Choosing moments to bound the energy of a 12-site piece of the triangular lattice in the attractive Hubbard model

The sites, with one orbital each, lie on a triangular grid:

         1
   2   3   4   5   6   7
 8   9  10          11  12

The 18 nearest-neighbour bonds are 2–3–4–5–6–7, 8–9–10, 11–12, 1–3, 1–4, 2–8, 2–9, 3–9, 3–10, 4–10, 6–11, 7–11 and 7–12. The Hamiltonian is H = −t Σ hᵢⱼ + U Σ nᵢ↑nᵢ↓, where hᵢⱼ = Σσ (c†ᵢσ cⱼσ + h.c.) hops along a bond. Here t = 1 and U = −4, so energies are in units of t.

E₀ is the lowest energy of this finite lattice model with 14 electrons. Which of nine families of constraints raise a lower bound on it most cheaply?

Bounds are rounded outwards (lower ones down, upper ones up). Unless stated otherwise, gaps and percentages come from the printed numbers.

The one-electron levels are −3.438, −2.649, −1.748, −0.751, −0.201, 0.318, 0.698, 1, 1.168, 1.667, 1.856 and 2.080, so 14 free electrons close a shell below a gap of 0.302, at a total of −15.54. With the interaction, the best determinant found gives E₀ ≤ −34.860, and a Lanczos vector of spin 0 over 627,264 determinants gives E₀ ≤ −36.061. Their difference, 1.201, serves as the correlation energy.

A ground state makes the matrix ⟨A†B⟩ positive semidefinite for A, B in any list of operators, and has ⟨A†(Σnᵢ − 14)⟩ = 0, so the least ⟨H⟩ under these conditions is a lower bound. The first list has 1, cᵢσ, nᵢ, nᵢ↑nᵢ↓, cᵢ↑cᵢ↓, the spins Sᵢ and their adjoints. Averaging over spin rotations and the symmetry (7↔11) leaves 413 unknown moments, and the bound is −43.543, which up to rounding is the free value plus U for seven pairs. No state has the optimal moments found. They make site 9 empty, single and double with probabilities p₀ = 0.597, p₁ = 0.000 and p₂ = 0.403, for which Cauchy–Schwarz limits √(⟨h₂₉⟩² + ⟨h₃₉⟩² + ⟨h₈₉⟩² + ⟨h₉,₁₀⟩²) to √(8p₁)(√p₀ + √p₂) = 0.00, yet they have √(0.723² + 0.557² + 1.052² + 1.200²) = 1.84.

At site 2 the equations of motion are
  [c₂↑, H] = −c₃↑ − c₈↑ − c₉↑ − 4n₂↓c₂↑,
  [n₂↓c₂↑, H] = −4n₂↓c₂↑ − (n₂↓c₃↑ − S⁻₂c₃↓ + c†₃↓c₂↑c₂↓) − (n₂↓c₈↑ − S⁻₂c₈↓ + c†₈↓c₂↑c₂↓) − (n₂↓c₉↑ − S⁻₂c₉↓ + c†₉↓c₂↑c₂↓).
They suggest some of these nine candidates, each taken together with adjoints, spin-rotated images and i ↔ j:
- Hubbard operators: nᵢ↓cᵢ↑ on the 12 sites
- spin-flip hops: c†ᵢ↑cⱼ↓ on the 18 bonds
- singlet pairs: cᵢ↑cⱼ↓ − cᵢ↓cⱼ↑ on the 18 bonds
- spin-dressed electrons: Sᶻᵢcⱼ↑ + S⁻ᵢcⱼ↓ on the 18 bonds
- pair-dressed holes: c†ⱼ↓cᵢ↑cᵢ↓ on the 18 bonds
- electron triples: cᵢ↑cᵢ↓cⱼ↑ on the 18 bonds
- spin-dressed Hubbard operators: Sᶻᵢ(nⱼ↓ − ½)cⱼ↑ + S⁻ᵢ(nⱼ↑ − ½)cⱼ↓ on the 18 bonds
- distant pair dressings: c†ₖ↓cᵢ↑cᵢ↓ on the 15 pairs i, k two bonds apart
- two-site density matrices: ρ ⪰ 0 on the 18 bonds

Each round tries every candidate left. The table gives the share of the remaining gap that it closes, and in brackets the moments that it adds. Of those that close at least 2% and a third of the round's largest share, the best per added moment is kept. A row ends when its family is kept, and too large means over 3500 moments. We stop after five rounds. Figures for sets whose bounds aren't printed use unrounded values.

candidate | round 1 | round 2 | round 3 | round 4 | round 5
Hubbard operators | 84% (167) | 78% (120)
spin-flip hops | 51% (411) | 34% (380) | 1% (380) | 1% (325) | 1% (251)
singlet pairs | 0% (301) | 11% (270) | 1% (270) | 1% (270) | 30% (178)
spin-dressed electrons | 53% (760) | 28% (713) | 24% (961)
pair-dressed holes | 0% (709) | 20% (678) | 24% (962) | 33% (1578)
electron triples | 0% (588) | 4% (556) | 0.1% (556) | 1% (519) | 43% (300)
spin-dressed Hubbard operators | 17% (832) | 29% (785) | 12% (961) | 17% (1525) | too large
distant pair dressings | 0% (593) | 6% (593) | 5% (819) | 7% (1457) | too large
two-site density matrices | 35% (47)

round | added | moments | largest block | seconds for the kept set | E₀ ≥ | gap/correlation energy
1 | two-site density matrices | 460 | 22 | 0.2 | −40.913 | 404%
2 | Hubbard operators | 580 | 22 | 0.3 | −37.118 | 88%
3 | spin-dressed electrons | 1541 | 53 | 2.2 | −36.861 | 67%
4 | pair-dressed holes | 3119 | 84 | 10 | −36.595 | 44%
5 | singlet pairs | 3297 | 84 | 14 | −36.435 | 31%

The pair-dressed holes work together with the two-site density matrices: they raise the bound by under 0.001 in round 1, but by 0.946 in round 2. Once the Hubbard operators are in, the gain from spin-flip hops falls from 1.665 to 0.012. Leaving one family out of the final set multiplies its gap by 1.04 (two-site density matrices), 7.3 (Hubbard operators), 2.1 (spin-dressed electrons), 2.1 (pair-dressed holes) and 1.43 (singlet pairs).

Here are some uncertified moments of the optima found, beside the symmetry-averaged trial state's. Some spin correlations are left out.

moment | round 1 | round 2 | round 5 | trial state
⟨n₁⟩ | 1.431 | 1.446 | 1.534 | 1.590
⟨n₂⟩ | 1.182 | 1.193 | 1.249 | 1.403
⟨n₃⟩ | 0.970 | 0.851 | 0.793 | 0.740
⟨n₄⟩ | 0.969 | 0.954 | 0.873 | 0.700
⟨n₅⟩ | 1.299 | 1.524 | 1.502 | 1.651
⟨n₁↑n₁↓⟩ | 0.674 | 0.663 | 0.693 | 0.710
⟨n₂↑n₂↓⟩ | 0.544 | 0.520 | 0.539 | 0.610
⟨n₃↑n₃↓⟩ | 0.432 | 0.310 | 0.269 | 0.231
⟨n₄↑n₄↓⟩ | 0.432 | 0.367 | 0.319 | 0.219
⟨n₅↑n₅↓⟩ | 0.597 | 0.687 | 0.669 | 0.749
⟨h₁₃⟩ | 0.869 | 0.753 | 0.730 | 0.704
⟨h₁₄⟩ | 0.854 | 0.769 | 0.730 | 0.830
⟨h₂₃⟩ | 1.052 | 0.844 | 0.881 | 0.927
⟨h₂₈⟩ | 0.645 | 0.558 | 0.408 | 0.174
⟨h₂₉⟩ | 0.730 | 0.682 | 0.661 | 0.719
⟨S₁·S₃⟩ | – | – | −0.041 | −0.041
⟨S₁·S₄⟩ | – | – | −0.042 | −0.052
⟨S₂·S₃⟩ | – | – | −0.052 | −0.058
⟨S₂·S₈⟩ | – | – | −0.024 | −0.010

The mean occupations per one-electron orbital, each rounded on its own, are:

level | round 1 | round 2 | round 5 | trial state
−3.438 | 1.996 | 1.975 | 1.923 | 1.915
−2.649 | 2.000 | 1.948 | 1.891 | 1.876
−1.748 | 1.994 | 1.913 | 1.883 | 1.861
−0.751 | 1.997 | 1.863 | 1.865 | 1.871
−0.201 | 1.989 | 1.744 | 1.801 | 1.843
0.318 | 1.964 | 1.555 | 1.593 | 1.663
0.698 | 1.316 | 1.279 | 1.398 | 1.667
1.000 | 0.681 | 0.371 | 0.381 | 0.151
1.168 | 0.013 | 0.572 | 0.539 | 0.387
1.667 | 0.038 | 0.336 | 0.304 | 0.269
1.856 | 0.005 | 0.229 | 0.241 | 0.278
2.080 | 0.007 | 0.215 | 0.182 | 0.219

With the multipliers checked in interval arithmetic, the families kept give −36.435 ≤ E₀ ≤ −36.061. For other values of U, here is the bracket with the first list and Hubbard operators, and the share of it that one more family closes.

U | −8 | −2 | 1 | 2 | 4 | 8 | 16
E₀ ≤ | −60.878 | −25.079 | −11.419 | −7.949 | −1.944 | 7.945 | 25.149
E₀ ≥ | −62.368 | −25.667 | −11.870 | −8.884 | −3.772 | 5.134 | 21.729
spin-flip hops | 0% | 0% | 0% | 0% | 0% | 0% | 0%
singlet pairs | 0% | 0% | 0% | 0% | 0% | 0% | 0%
spin-dressed electrons | 19% | 37% | 61% | 60% | 62% | 65% | 67%
pair-dressed holes | 27% | 23% | 14% | 8% | 6% | 4% | 2%
electron triples | 0% | 0% | 0% | 0% | 0% | 0% | 0%
spin-dressed Hubbard operators | 15% | 16% | 15% | 15% | 21% | 32% | 45%
distant pair dressings | 3% | 7% | 6% | 4% | 4% | 2% | 1%
two-site density matrices | 14% | 12% | 17% | 17% | 21% | 36% | 53%